Is there a complete gap above band 2 of a hexagonal lattice with plane group p6?

An atom in the infinite continuum has H = −∇² + V with

V = −2.5 [cos(2x − y) + cos(x − 2y) + cos(x + y)] + 1.5 [cos 2x + cos 2y + cos(2x − 2y)] − 2 [cos(3x − 2y) + cos(2x + y) + cos(x − 3y)].

The coordinates are the phases bᵢ·r of the cell's reciprocal basis, so ∇² = ∂x² + ∂x∂y + ∂y², with energies in units of ħ²b₁²/2m. Reciprocal vectors G = (h, j) have integer entries, and |G|² = h² + hj + j². Bound Δ = min E₃(k) − max E₂(k), over the whole Brillouin zone of the primitive cell.

Bounds are rounded outwards (lower ones down, upper ones up), and squared distances are rounded up. Percentages and bounds on Δ come from the printed numbers, unless marked “before rounding” or “by slope”.

Term by term V ≥ −(2.5×3 + 1.5×3 + 2×3) = −18, and subdividing the cell proves V ≥ v = −9.01. Treated as separate oscillators (uncertified), the wells give Δ ≈ 1.3.

well at (in units of π) | per primitive cell | V | curvatures κ | quanta √(2κ) | lowest level
(0, 0) | 1 | −9.00 | 23.3, 23.3 | 6.83, 6.83 | −2.17
(0.99, 0.42) | 6 | −6.95 | 6.27, 30.3 | 3.54, 7.78 | −1.29
(2/3, 4/3) | 2 | −6.75 | 5.25, 5.25 | 3.24, 3.24 | −3.51

Symmetry and time reversal leave 1/6 of the zone, a triangle with corners Γ = (0, 0), K′ = (2/3, −1/3) and K = (1/3, 1/3), where |k|² ≤ 1/3. Plane waves up to a cutoff give upper bounds. On the rest H(k) ≥ d(G) = (|G| − |k|max)² − 9.01. If every d exceeds −3, subtracting Σ V|G⟩⟨G|V/(d + 3) over them (Schur) gives a lower matrix, whose levels below −3 are lower bounds at every k. Where a coarse search puts the edges, the two matrices give:

G² up to | waves | least d | E₂ at Γ | E₃ at K′
3 | 13 | (√4 − 0.577)² − 9.01 ≈ −7.0 | ≤ −2.376, no lower bound | ≤ −0.685, no lower bound
4 | 19 | (√7 − 0.577)² − 9.01 ≈ −4.7 | ≤ −2.742, no lower bound | ≤ −1.862, no lower bound
13 | 55 | (√16 − 0.577)² − 9.01 ≈ 2.7 | [−3.659, −3.541] | [−3.209, −2.940]
27 | 97 | (√28 − 0.577)² − 9.01 ≈ 13.2 | [−3.5870, −3.5771] | [−3.070, −3.051]
49 | 187 | (√52 − 0.577)² − 9.01 ≈ 35.0 | [−3.582182, −3.582127] | [−3.06268, −3.06257]

With 187 waves, the symmetry points and corners show that Δ ≤ −3.062 + 3.583 = 0.521:

k | levels for V = 0 | lower bands, roughly | E₂ | E₃
Γ | 0, 1 (×6) | −3.60 | [−3.583, −3.582] | [−3.061, −3.060]
M = (1/2, 0) | 1/4 (×2), 3/4 (×2) | −3.59 | [−3.588, −3.587] | [−3.063, −3.062]
K′ | 1/3 (×3) | −3.59 | [−3.590, −3.589] | [−3.063, −3.062]

In between, use that H(k) − |k|² is affine in k. Cut the domain into six cells and freeze the two lowest states of each centre. Their top Ritz value is at least E₂ and convex in k, so the corners prove E₂ ≤ −3.553:

corners | top Ritz value there
Γ, (1/3, −1/6), (1/6, 1/6) | −3.553, −3.556, −3.556
(1/6, 1/6), (1/3, −1/6), (1/3, 1/12) | −3.567, −3.553, −3.576
(1/6, 1/6), (1/3, 1/12), K | −3.568, −3.576, −3.559
(1/3, −1/6), (1/2, 0), (1/3, 1/12) | −3.553, −3.571, −3.576
(1/3, −1/6), K′, (1/2, 0) | −3.556, −3.561, −3.558
(1/3, 1/12), (1/2, 0), K | −3.576, −3.570, −3.558

For E₃, cut the domain afresh, and in each cell add to the lower matrix a large multiple of the projector on the centre's two lowest states. That has rank two, so the least eigenvalue μ is still at most E₃. For any point c, μ − |k − c|² is concave in k, so its least value at the corners bounds the whole cell. With rounded entries this gives E₃ ≥ −3.092:

corners | μ there | c | squared distance to c | least difference
Γ, (1/3, −1/6), (1/6, 1/6) | −3.061, −3.062, −3.062 | (0.17, 0) | 0.029, 0.028, 0.028 | −3.090
(1/6, 1/6), (1/3, −1/6), (1/3, 1/12) | −3.062, −3.062, −3.063 | (0.25, 0) | 0.021, 0.021, 0.021 | −3.084
(1/6, 1/6), (1/3, 1/12), K | −3.062, −3.063, −3.063 | (0.25, 0.25) | 0.021, 0.021, 0.021 | −3.084
(1/3, −1/6), (1/2, 0), (1/3, 1/12) | −3.062, −3.063, −3.063 | (0.42, −0.08) | 0.023, 0.020, 0.021 | −3.085
(1/3, −1/6), K′, (1/2, 0) | −3.062, −3.063, −3.063 | (0.5, −0.17) | 0.028, 0.028, 0.029 | −3.092
(1/3, 1/12), (1/2, 0), K | −3.063, −3.063, −3.063 | (0.42, 0.17) | 0.023, 0.022, 0.021 | −3.086

Conversely, E₂ ≥ −3.582182 at Γ and E₃ ≤ −3.06257 at K, so Δ ≤ 0.519612. The slack is the distance to that, as a share of its size. Now bisect the worst cell repeatedly, each half keeping its parent's bound if that is better. Here the corner values and distances aren't rounded. For comparison, the last column uses only that √(E + 9.01) has slope at most 1 in k, with at least as many cells.

cells | max E₂ ≤ | min E₃ ≥ | Δ ≥ | slack | time | Δ ≥, by slope
1 + 1 | −3.468 | −3.174 | 0.294 | 43% | 28 ms | −2.656
6 + 6 | −3.553 | −3.091 | 0.462 | 11% | 0.2 s | −1.133
24 + 24 | −3.574 | −3.070 | 0.504 | 3.0% | 0.9 s | −0.307
100 + 100 | −3.5813 | −3.0643 | 0.5170 | 0.50% | 3.7 s | 0.106
400 + 400 | −3.58212 | −3.06285 | 0.51927 | 0.066% | 16 s | 0.313
400 + 1600 | −3.58212 | −3.06268 | 0.51944 | 0.033% | 54 s | 0.416

So 0.51944 ≤ Δ ≤ 0.519612, and the gap is complete. Before rounding, the cutoff's uncertainty in the two levels behind the upper bound makes up nearly all of this interval. Discarding the cells whose bounds rule them out puts the maximum within 0.17 of Γ, up to symmetry. The oscillator estimate is about 2.5 times the gap.

The same proof at other depths gives:

V scaled by | max E₂ | min E₃ | Δ
0.25 | [0.057, 0.058] | [0.088, 0.089] | [0.030, 0.032]
0.5 | [−1.063, −1.061] | [−0.654, −0.652] | [0.407, 0.411]
0.75 | [−2.289, −2.287] | [−1.758, −1.756] | [0.529, 0.533]
1 | [−3.582182, −3.58212] | [−3.06268, −3.06257] | [0.51944, 0.519612]